Eight spin-polarized electrons on Haldane's sphere at 2l = 18 with V₃ repulsion

N = 8 spin-polarized electrons share the 19 orbitals of one Landau level on a sphere, a finite shell with l = 9. That is one flux quantum above the value 2l = 2 N + 1 of the anti-Pfaffian ν = 1/2 state. With n_m the number of pairs of angular momentum 2l − m (m odd), and Haldane's pseudopotentials V_m as coefficients,
H = n₃.
Bound the ground-state energy E.

Bounds are rounded outwards (lower ones down, upper ones up). Gaps come from the printed numbers.

The 9 numbers n_m ≥ 0 sum to 28. Spread evenly over the pair states they give 5.08, the mean energy of all 75,582 states. The occupations 1100000000111101100 of the L_z orbitals give E ≤ 3.02. An unrestricted determinant (0.2 s) gives E ≤ 2.82. The best vector in 2,430 occupation states (0.2 s) gives E ≤ 1.92. Gaps to the best upper bound are given as shares of the 3.16 gained below that mean.

Minimizing ⟨H⟩ over mean n_m, under conditions that every state obeys, bounds E from below. The rank-k density multipole has the square G_k = 8 + 2 Σ R_k(m) n_m ≥ 0, where the 6j symbol in R_k(m) = 19(−1)^m{9 9 18−m; 9 9 k} makes it a polynomial in x = (18 − m)(19 − m)/180 − 1: R₁ = x, R₂ = (180 x² + x − 60)/119.
The G_k with k ≤ 8 leave the bound at the trivial 0. So does the full linear program, which leaves a gap of 61%.

For cubic O, O†O + OO† has no three-body part, so it constrains the n_m too. Its positivity for O = a†a†a† (T1: 23 blocks up to 3×3, 40 ms) leaves the bound as it is. Adding O = a†a†a (T2: 27 blocks up to 9×9, 0.1 s) gives 0.82 (gap 35%). In all, 0.82 ≤ E ≤ 1.92, with the lower bound from the run with T2, whose own certificate isn't printed.

The mean n_m at each optimum, and the structure factor from all the unrounded n_m (uncertified):
m | x | spread evenly | linear program | + T1, T2 | best trial
1 | 0.70 | 5.73 | 7.82 | 4.87 | 4.90
3 | 0.33 | 5.08 | 0 | 0.83 | 1.91
5 | 0.01 | 4.42 | 3.62 | 7.74 | 7.20
7 | −0.27 | 3.77 | 3.36 | 3.74 | 3.17
9 | −0.50 | 3.11 | 7.29 | 5.87 | 4.96
11 | −0.69 | 2.46 | 0 | 2.98 | 2.52
13 | −0.83 | 1.80 | 5.45 | 1.14 | 1.55
15 | −0.93 | 1.15 | 0.46 | 0.84 | 1.48
17 | −0.99 | 0.49 | 0 | 0.01 | 0.30
G_k/8 for k = 1, …, 12, linear program: 0, 1.27, 1.40, 0, 0.10, 0, 0.81, 0.33, 1.30, 1.33, 0, 1.22.
+ T1, T2: 0.01, 0.17, 1.60, 0.68, 0.44, 0.33, 0.39, 1.02, 1.46, 0.78, 0.44, 0.46.
Best trial: 0.03, 0.46, 1.12, 0.83, 0.50, 0.38, 0.46, 0.90, 1.34, 0.71, 0.42, 0.47.

With the same H and other fluxes:
2l | E ≥ | E ≤
16 | 1.81 | 2.63
17 | 1.27 | 2.02
18 | 0.82 | 1.92
19 | 0.44 | 1.53
The cusp E(17) + E(19) − 2E(18) lies between −2.13 and 1.91, which leaves its sign open.